LiB⁷⁺ at a bond length of 0.8: a lower bound from the local energy, built term by term

An electron moves around two fixed nuclei on the z axis: A, of charge 5, at z = −0.4, and B, of charge 3, at z = 0.4. The boron nucleus is A, not B. The electron's distances are a from A and b from B. E is the ground-state energy. In atomic units, without the constant Coulomb energy between A and B,
  H = −∇²/2 + V, with V = −5/a − 3/b.
A large variational calculation gives E ≈ −16.3739 (computed), and the continuum starts at 0. The task is to prove a lower bound without a basis set.

The configurations are |a − b| ≤ 0.8 ≤ a + b. Let c = (a² + b² − 0.64)/(2ab), the cosine of the angle between the directions to A and B. The lowest state is unique and has no nodes, so it is a function of a and b. With Δ = ∇²,
  |∇a|² = 1, |∇b|² = 1, ∇a·∇b = c, Δa = 2/a, Δb = 2/b.

The local energy of φ = exp(−S) is
  W = Hφ/φ = V + ΔS/2 − |∇S|²/2.
For any state ψ of this form, integration by parts gives ⟨ψ|H − W|ψ⟩ = ∫|∇ψ − ψ∇φ/φ|²/2 ≥ 0, so E ≥ inf W (Barta's inequality). Here S must be finite inside the region. It may have cusps, but no kink across a surface, which would add a delta function to W. W is concave in the coefficients of S, so optimizing them is a convex problem with one constraint for each configuration, and only a few constraints are active. Adding a multiple of f to S changes W at the rate Δf/2 − ∇S·∇f. It can raise the best bound by at most its coefficient times the sum of these rates, weighted by the active constraints' Lagrange multipliers. Limits are for ε → 0⁺. Where W diverges, the constraint is that its leading coefficient is not negative, and the rates are those of that coefficient. The rates use the printed coefficients. Multipliers and optimized values are only computed. The multipliers add up to 1, apart from those where W diverges, and negligible ones are left out. “Proved” means that W ≥ the bound, with its denominators cleared, was verified rigorously for all configurations by Bernstein subdivision. Proved bounds are rounded down, and the gaps and their percentages come from the bounds and E as printed.

Start with S = αa + βb, for which
  W = (α − 5)/a + (β − 3)/b − α²/2 − β²/2 − αβc.
With β = 3 and α = 5, E ≥ −32 is proved, which leaves a gap of 16 to the computed E.
At the optimum, the active constraints are:
  (1) a = 0.5, b = 1.3 (on the axis, on the side of A): W = −α²/2 − αβ − β²/2 + 2α + 10β/13 − 160/13, multiplier 1
  (2) a = 0.8 + ε, b = ε (at B): εW → β − 3, multiplier 7.2
  (3) a = ε, b = 0.8 + ε (at A): εW → α − 5, multiplier 6
Constraint (1) lies on a = b − 0.8, where
  W = (β − 3)/b − (α + β)²/2 + 5(α − 5)/(5b − 4).

Each new term comes from a scan of simple ones, with constants sized from the variational wave function. Every candidate in turn is added, with all the coefficients roughly optimized, and one is picked by how much of the gap it closes, with a penalty for a long Δf. The other candidates shown are sampled afterwards, favouring those that gain, but leaving out any that beat it or nearly tie. Pairs of the candidates shown are tried too, though some may be skipped. A pair is kept only if it looks clearly better than those tried that include the term picked and have no tiny coefficient. The search also tries dropping a term that it added earlier, or changing any constant in it. These tries are reported only when they are adopted.

Round 1. About 60 candidates are tried for a term γf, including these:
  f = ln(a² + b²), Δf = 12/(a² + b²) − 4a²/(a² + b²)² − 4b²/(a² + b²)² − 8abc/(a² + b²)².
  f = ln(1 + a), Δf = 2/(a(1 + a)) − 1/(1 + a)².
  f = ln(1.8 + a − b), Δf = 2/(a(1.8 + a − b)) − 2/(b(1.8 + a − b)) + 2(c − 1)/(1.8 + a − b)².
  f = a/(1 + b), Δf = 2/(a(1 + b)) − 2a/(b(1 + b)²) − 2c/(1 + b)² + 2a/(1 + b)³.
  f = ln(1.3 − a + b), Δf = −2/(a(1.3 − a + b)) + 2/(b(1.3 − a + b)) + 2(c − 1)/(1.3 − a + b)².
One more from the sample is left out, because its weighted sum of rates is unreliable.
With all the coefficients optimized again:
  f | rates at (1), (2), (3) | weighted sum | best γ | bound
  ln(a² + b²) | −13, 0, 0 | −13 | no gain (meaning under about 1% of what is left to gain)
  ln(1 + a) | −4.2, 0, 1 | 1.8 | no gain
  ln(1.8 + a − b) | 1.2, −0.38, 1 | 4.5 | 4.7 | −19.1
  a/(1 + b) | −2.1, −0.8, 0.56 | −4.5 | −4.7 | −23.6
  ln(1.3 − a + b) | −0.59, 2, −0.48 | 11 | 2.8 | −16.8
Keep ln(1.3 − a + b), so that S = αa + βb + γ ln(1.3 − a + b).
With γ = 2.8, β = −1.1 and α = 6.4, E ≥ −16.78 is proved, which leaves a gap of 0.41.
At the optimum, the active constraints are:
  (1) a = 0.187, b = 0.824 (on the side of A): multiplier 0.84
  (2) a = 0.793, b = 0.215 (on the side of B): multiplier 0.16

Round 2. About 55 candidates are tried for a term δf, including these:
  f = ab/(3 + a + b), Δf = 2a/(b(3 + a + b)) + 2b/(a(3 + a + b)) + 2c/(3 + a + b) − 2a(2 + c)/(3 + a + b)² − 2b(2 + c)/(3 + a + b)² + 4ab(1 + c)/(3 + a + b)³.
  f = 1/(a² + b²), Δf = −12/(a² + b²)² + 8a²/(a² + b²)³ + 8b²/(a² + b²)³ + 16abc/(a² + b²)³.
  f = ln(0.5 + a²), Δf = 6/(0.5 + a²) − 4a²/(0.5 + a²)².
  f = ln(0.3 + (a − b)²), Δf = 4(a − b)/(a(0.3 + (a − b)²)) − 4(a − b)/(b(0.3 + (a − b)²)) + 4(1 − c)/(0.3 + (a − b)²) + 8(a − b)²(c − 1)/(0.3 + (a − b)²)².
With all the coefficients optimized again:
  f | rates at (1), (2) | weighted sum | best δ | bound
  ab/(3 + a + b) | 0.037, 0.20 | 0.063 | 1.5 | −16.69
  1/(a² + b²) | 5.5, 8.7 | 6.0 | 0.021 | −16.65
  ln(0.5 + a²) | 1.8, −2.3 | 1.1 | 0.10 | −16.69
  ln(0.3 + (a − b)²) | −1.5, −5.9 | −2.2 | −0.095 | −16.59
Keep ln(0.3 + (a − b)²), so that S = αa + βb + γ ln(1.3 − a + b) + δ ln(0.3 + (a − b)²).
With δ = −0.095, γ = 2.12, β = −0.62 and α = 5.88, E ≥ −16.61 is proved, which leaves a gap of 0.24.
At the optimum, the active constraints are:
  (1) a = 0.158, b = 0.853 (on the side of A): multiplier 0.59
  (2) a = 0.36, b = 0.66 (on the side of A): multiplier 0.36
  (3) a = 0.823, b = 0.192 (on the side of B): multiplier 0.05

Round 3. About 55 candidates are tried for a term ηf, including these:
  f = (a − b)⁵, Δf = 10(a − b)⁴/a − 10(a − b)⁴/b + 40(1 − c)(a − b)³.
  f = b²/(0.5 + b²), Δf = −4(2b² − 3)/(1 + 2b²)³.
  f = 1/(a² + b²).
  f = ab/(a + b), Δf = 2a/(b(a + b)) + 2b/(a(a + b)) + 2c/(a + b) − 2a(2 + c)/(a + b)² − 2b(2 + c)/(a + b)² + 4ab(1 + c)/(a + b)³.
  f = ln(0.5 + a²).
  f = ln(0.3 + a + b), Δf = 2/(a(0.3 + a + b)) + 2/(b(0.3 + a + b)) − 2(1 + c)/(0.3 + a + b)².
  f = ab/(3 + a + b).
With all the coefficients optimized again:
  f | rates at (1), (2), (3) | weighted sum | best η | bound
  (a − b)⁵ | −1.1, −0.77, 0.79 | −0.89 | −0.0038 | −16.591
  b²/(0.5 + b²) | −1.1, 0.79, 2.5 | −0.24 | −0.23 | −16.559
  1/(a² + b²) | 7.5, 1.7, 9.6 | 5.5 | 0.0054 | −16.569
  ab/(a + b) | 0.23, −1.2, 0.56 | −0.27 | −0.12 | −16.569
  ln(0.5 + a²) | 2.5, −1.2, −2.9 | 0.90 | 0.054 | −16.558
  ln(0.3 + a + b) | −0.79, −0.59, −0.77 | −0.72 | −0.21 | −16.449
  ab/(3 + a + b) | 0.24, −0.23, 0.28 | 0.073 | 1.6 | −16.502
Keep ln(0.3 + a + b), so that S = αa + βb + γ ln(1.3 − a + b) + δ ln(0.3 + (a − b)²) + η ln(0.3 + a + b).
With η = −0.21, δ = −0.094, γ = 2.11, β = −0.436 and α = 6.038, E ≥ −16.452 is proved, which leaves a gap of 0.078.

So far, S = 6.038a − 0.436b + 2.11 ln(1.3 − a + b) − 0.094 ln(0.3 + (a − b)²) − 0.21 ln(0.3 + a + b)
gives E ≥ −16.452. The gap is 0.50% of the first one, and 0.48% of the binding energy. Optimized, all the terms give −16.449, and leaving out one that was added earlier would give:
  without ln(1.3 − a + b): −18.33
  without ln(0.3 + (a − b)²): −16.63

The search went further. Those steps are left out, as each gained little or was not proved, but they did lead to a better bound. The best one proved is E ≥ −16.446, which leaves a gap of 0.072, and comes from
  S = 6.195a − 0.595b + 2.3 ln(1.3 − a + b) − 0.073 ln(0.3 + (a − b)²) − 0.21 ln(0.3 + a + b) − 0.017(a − b)³.